Bounds on the spin states of a linear bridge between formally t₂g³ and t₂g⁴ ions

The cluster has eight orbitals and 11 electrons, with model parameters in eV:
- ion A: orbitals xz, yz and xy at ε = −5; U = 3, J = 0.5
- ligand L: orbitals x and y at ε = 0; no interaction
- ion B: orbitals xz, yz and xy at ε = −5.5; U = 3, J = 0.5
Each atom has Σ εᵢnᵢ + U Σ nᵢ↑nᵢ↓, plus Kanamori's (U − 5J/2)nᵢnⱼ − 2J Sᵢ·Sⱼ + J(c†ᵢ↑c†ᵢ↓cⱼ↓cⱼ↑ + h.c.) for each pair of its orbitals. The hopping −t Σσ (c†ᵢσ cⱼσ + h.c.) has t = 0.5 for A(xz)–L(x), A(yz)–L(y), B(xz)–L(x) and B(yz)–L(y).

E(S) is this finite model's lowest energy with total spin S, measured from −21 eV, the rounded minimum without hopping. Which spin is lowest, and how much of the Hilbert space does a proof need?

Bounds are rounded outwards (lower ones down, upper ones up, after a tiny safety margin that can shift even round values). Differences and percentages come from the printed numbers.

Write n(s) for an atom with n electrons and spin s. The atomic multiplets used below are
- A: 3(3/2) at −10.5; 3(1/2) at −9; 4(1) at −8.5; 4(0) at −7.5; 5(1/2) at −5
- L: 0 for any filling
- B: 3(1/2) at −10.5 and −9.5; 4(1) at −10.5; 4(0) at −9.5; 5(1/2) at −7.5

Sort the states of spin S into classes by the multiplet on each atom. If a state's parts have lengths xₖ, then ⟨H⟩ ≥ Σ fₖxₖ² − 2Σ τₖₗxₖxₗ, where fₖ is class k's atomic energy and τₖₗ, for l < k, is the norm of the hopping between two classes. So this comparison matrix's lowest eigenvalue bounds E(S) from below. H also conserves the parity of the electron count in each of {A(xz), L(x), B(xz)}, {A(yz), L(y), B(yz)}, A(xy) and B(xy), so each parity sector can have its own matrix, and E(S) is at least the least of their bounds. Numerically a lowest state lies in (even, even, odd, even) for S = 1/2, 3/2 and 5/2. There the matrix has 45 classes for S = 1/2, 27 classes for S = 3/2 and six classes for S = 5/2, of which the table lists the main ones.

class | A L B | f | τ to earlier rows, S = 1/2 | τ to earlier rows, S = 3/2 | τ to earlier rows, S = 5/2 | x² at the bound, S = 1/2 | true weight
1 | 3(3/2) 4(0) 4(1) | 0 | – | – | – | 0.749 | 0.832
2 | 3(3/2) 4(0) 4(0) | 1 | no such state | – | no such state | – | –
3 | 3(1/2) 4(0) 4(1) | 1.5 | – | – | no such state | 0.023 | 0.00001
4 | 4(1) 3(1/2) 4(1) | 2 | 0.707 to 1, 0.612 to 3 | 0.707 to 1, 0.612 to 3 | 0.707 to 1 | 0.143 | 0.104
5 | 4(1) 4(0) 3(1/2) | 2 | 0.433 to 4 | 0.433 to 4 | no such state | 0.007 | 0.004
6 | 3(3/2) 3(1/2) 5(1/2) | 3 | 0.707 to 1 | 0.707 to 1, 0.707 to 2 | 0.707 to 1 | 0.044 | 0.046
7 | 4(0) 3(1/2) 4(1) | 3 | 0.612 to 3 | 0.612 to 3 | no such state | 0.002 | <10⁻⁵
8 | 4(1) 3(1/2) 4(0) | 3 | 0.559 to 5 | 0.707 to 2, 0.559 to 5 | no such state | 0.003 | 0.0006
9 | 4(1) 4(0) 3(1/2) | 3 | 0.433 to 4, 0.382 to 8 | 0.433 to 4, 0.382 to 8 | no such state | 0.003 | 0.002
10 | 3(1/2) 3(1/2) 5(1/2) | 4.5 | 0.707 to 3 | 0.707 to 3 | no such state | 0.003 | 0.0001
11 | 4(1) 2(0) 5(1/2) | 5 | 0.750 to 4, 0.707 to 6, 0.500 to 8, 0.500 to 10 | 0.750 to 4, 0.707 to 6, 0.500 to 8, 0.500 to 10 | no such state | 0.009 | 0.006
12 | 4(1) 2(1) 5(1/2) | 5 | 0.500 to 4, 0.289 to 6, 0.661 to 8, 0.661 to 10 | 0.500 to 4, 0.500 to 6, 0.661 to 8, 0.540 to 10 | 0.500 to 4, 0.500 to 6 | 0.004 | 0.001
13 | 5(1/2) 2(0) 4(1) | 5.5 | 0.612 to 4, 0.354 to 7 | 0.612 to 4, 0.354 to 7 | no such state | 0.002 | <10⁻⁵
14 | 5(1/2) 2(1) 4(1) | 5.5 | 0.707 to 4, 0.612 to 7 | 0.707 to 4, 0.612 to 7 | 0.707 to 4 | 0.003 | 0.002
the rest | … | … | … | … | … | 0.005 | 0.002

With their entries unrounded, the whole matrices' lowest eigenvalues are at least −0.480, −0.511 and −0.382. Next, keep all states below a cut in f. Alone they give an upper bound. Keeping their coupling to the rest, whose own block is replaced by floors from its comparison matrix, gives a lower bound. For S = 1/2 the cuts keep 6, 106, 595 and 892 of 1008 states. The last row is a verified diagonalization, and the others took 5.4 s in all.

method | E(1/2) | E(3/2) | E(5/2)
classes by charge alone | ≥ −0.699 | ≥ −0.678 | ≥ −0.460
classes by multiplet | ≥ −0.689 | ≥ −0.713 | ≥ −0.460
classes by multiplet and parity | ≥ −0.579 | ≥ −0.588 | ≥ −0.395
cut at 1 eV | [−0.579, 0.001] | [−0.588, 0.001] | [−0.395, 0.001]
cut at 3 eV | [−0.506, −0.235] | [−0.458, −0.239] | [−0.382, −0.246]
cut at 6 eV | [−0.418, −0.412] | [−0.405, −0.399] | [−0.382, −0.378]
cut at 10 eV | [−0.418, −0.417] | [−0.404, −0.403] | [−0.382, −0.381]
all states | [−0.4175, −0.4174] | [−0.4039, −0.4038] | [−0.3815, −0.3814]

For S = 1/2 the multiplet bound in the sector shown misses the last row's upper end by 0.0626 eV, or 15% of |E(1/2)|, which measures the gain from hopping. Making the true state's couplings between classes all negative changes nothing, so the slack comes from its parts not attaining the norms and floors. Finer classes needn't help: for S = 3/2, splitting the charge classes by multiplet lowers the bound. The ground state is a doublet, and the quartet is 13.5 to 13.7 meV higher. Given its upper bound, the rows down to the cut at 6 eV already exclude the other spins shown. Comparing the bounds by multiplet and parity with each other would wrongly favour S = 3/2. Successive intervals from S = 1/2 are in the ratio 1 : 1.65, where a Heisenberg coupling gives 1 : 5/3 and pure double exchange gives equal ones.

With every hopping scaled, the bound by multiplet and parity and a numerical eigenvector give these brackets.

factor | E(1/2) | E(3/2) | E(5/2) | width/|E(1/2)|
0.25 | [−0.02625, −0.02604] | [−0.02640, −0.02598] | [−0.02588, −0.02587] | 0.81%
0.5 | [−0.1076, −0.1042] | [−0.1100, −0.1032] | [−0.10164, −0.10163] | 3.3%
1.5 | [−1.546, −0.938] | [−1.541, −0.881] | [−0.889, −0.789] | 65%
2 | [−2.774, −1.660] | [−2.706, −1.507] | [−1.489, −1.281] | 67%